Glauber dynamics of the Ising model with mixed couplings in a field on the centred square lattice

Every site of the centred square lattice (each corner site has 4 axial bonds and 4 diagonal bonds; each centre site has 4 diagonal bonds) has a spin + or −. A configuration's weight has a factor 6/5 per axial bond with equal spins, 4/5 per diagonal bond with equal spins and 2 per +. At rate 1 each site is redrawn given the rest. Bound the generator's least nonzero decay rate Δ, for all large periodic systems whose sides are multiples of 6 cells.

All bounds and ranges are rounded outwards (lower limits down, upper ones up). The percentage width comes from the printed bounds.

Dobrushin's bound. A one-site difference between two coupled copies heals at rate 1. It spreads to a neighbour no faster than its influence, the total variation by which it changes that neighbour's law. So Δ ≥ 1 − Σ influence. Throughout, outside neighbours are treated as independent, even if shared or adjacent, which only adds cases. A site's law, as one neighbour (the partner) changes, with one row for each value of its odds:
other neighbours | odds +:− without the partner | P(+) if the partner is +, − | influence (decimals rounded up)
corner site, axial bond (largest only):
axial +++, diagonal ++++ | 110592:78125 | 663552/1054177, 18432/34057 | 0.0883
axial ++−, diagonal ++++ | 3072:3125 | 18432/34057, 512/1137 | 0.0910
axial +−−, diagonal +++− | 16:15 | 32/57, 8/17 | 88/969
axial −−−, diagonal +++− | 20:27 | 8/17, 50/131 | 198/2227
axial −−−, diagonal ++−− | 125:108 | 25/43, 625/1273 | 0.0905
corner site, diagonal bond (largest only):
axial ++−−, diagonal +++ | 128:125 | 512/1137, 32/57 | 800/7201
axial +−−−, diagonal +++ | 32:45 | 128/353, 8/17 | 648/6001
axial +−−−, diagonal ++− | 10:9 | 8/17, 25/43 | 81/731
axial −−−−, diagonal ++− | 125:162 | 50/131, 625/1273 | 0.1093
axial −−−−, diagonal +−− | 3125:2592 | 625/1273, 15625/25993 | 0.1102
centre site, diagonal bond:
diagonal +++ | 128:125 | 512/1137, 32/57 | 800/7201
diagonal ++− | 8:5 | 32/57, 2/3 | 2/19
diagonal +−− | 5:2 | 2/3, 25/33 | 1/11
diagonal −−− | 125:32 | 25/33, 625/753 | 200/2761
With the largest influences rounded up, weighting corner and centre sites 3:2 multiplies each term by the neighbour's weight over the site's, and 1 − max(4·0.091 + (8/3)·0.1111, 6·0.1111) gives Δ ≥ 0.3334.

Pairs. Minus the generator is a sum H of projectors hₓ = 1 − (conditional average over site x), which commute unless adjacent, so H² ≥ H + Σ{h,h′} over bonds. Also {h,h′} ≥ −c(th + h′/t) for any t > 0, with c the two sites' maximal correlation given the rest. The largest distinct values:
bond | their odds without each other | joint weights | c²
axial | 3072:3125, 3072:3125 | [[9437184,8000000], [8000000,9765625]] | 0.008263
diagonal | 128:125, 128:125 | [[16384,20000], [20000,15625]] | 0.01234
So the largest c on each bond equals the largest influence, and this gains nothing on Dobrushin.

Clusters. A semidefinite program shares the products in H² among the bonds and the connected sets of k sites, so that each set's Σb{h,h′} + Σah is ≥ 0 for every boundary. Then Δ ≥ 1 − Σa, summed over the sets that contain a site.
k | shapes | boundary cases | Δ ≥ (each a constant) | Δ ≥ (each a depends on the neighbours) | unknowns in the latter | seconds
2 | 2 | 290 | 0.338 | 0.401 | 88 | 0.4
3 | 5 | 5908 | 0.349 | 0.411 | 471 | 28
Without the positive products of non-neighbours, k = 3 gives 0.410.

Upper bound. Δ ≤ ⟨H²⟩/⟨H⟩ for any test function. Take Σεₓuₓ, with u = 1, −1 on +, − and ε changing sign across diagonal bonds only, of size 3:2 on corner and centre sites. With dₓ = hₓuₓ, the ratio is 1 + 2Σ_bonds Re(ε*ε′)⟨dd′⟩/Σ_sites |ε|²⟨d²⟩. Each average lies between its extremes over all boundary conditions of a surrounding patch:
patch | ⟨d²⟩ corner | ⟨d²⟩ centre | ⟨dd′⟩ axial | ⟨dd′⟩ diagonal | Δ ≤
14 sites (0.1 s) | 0.727 to 0.89 | 0.855 to 0.956 | −0.0754 to −0.0515 | 0.0757 to 0.0892 | 0.537
20 sites (2 s) | 0.758 to 0.872 | 0.889 to 0.943 | −0.0714 to −0.0545 | 0.0769 to 0.0883 | 0.514
Per cell, the last is 1 + (−36·0.0545 − 48·0.0769)/(9·0.872 + 4·0.943). So 0.411 ≤ Δ ≤ 0.514, a width of 20% of the upper bound.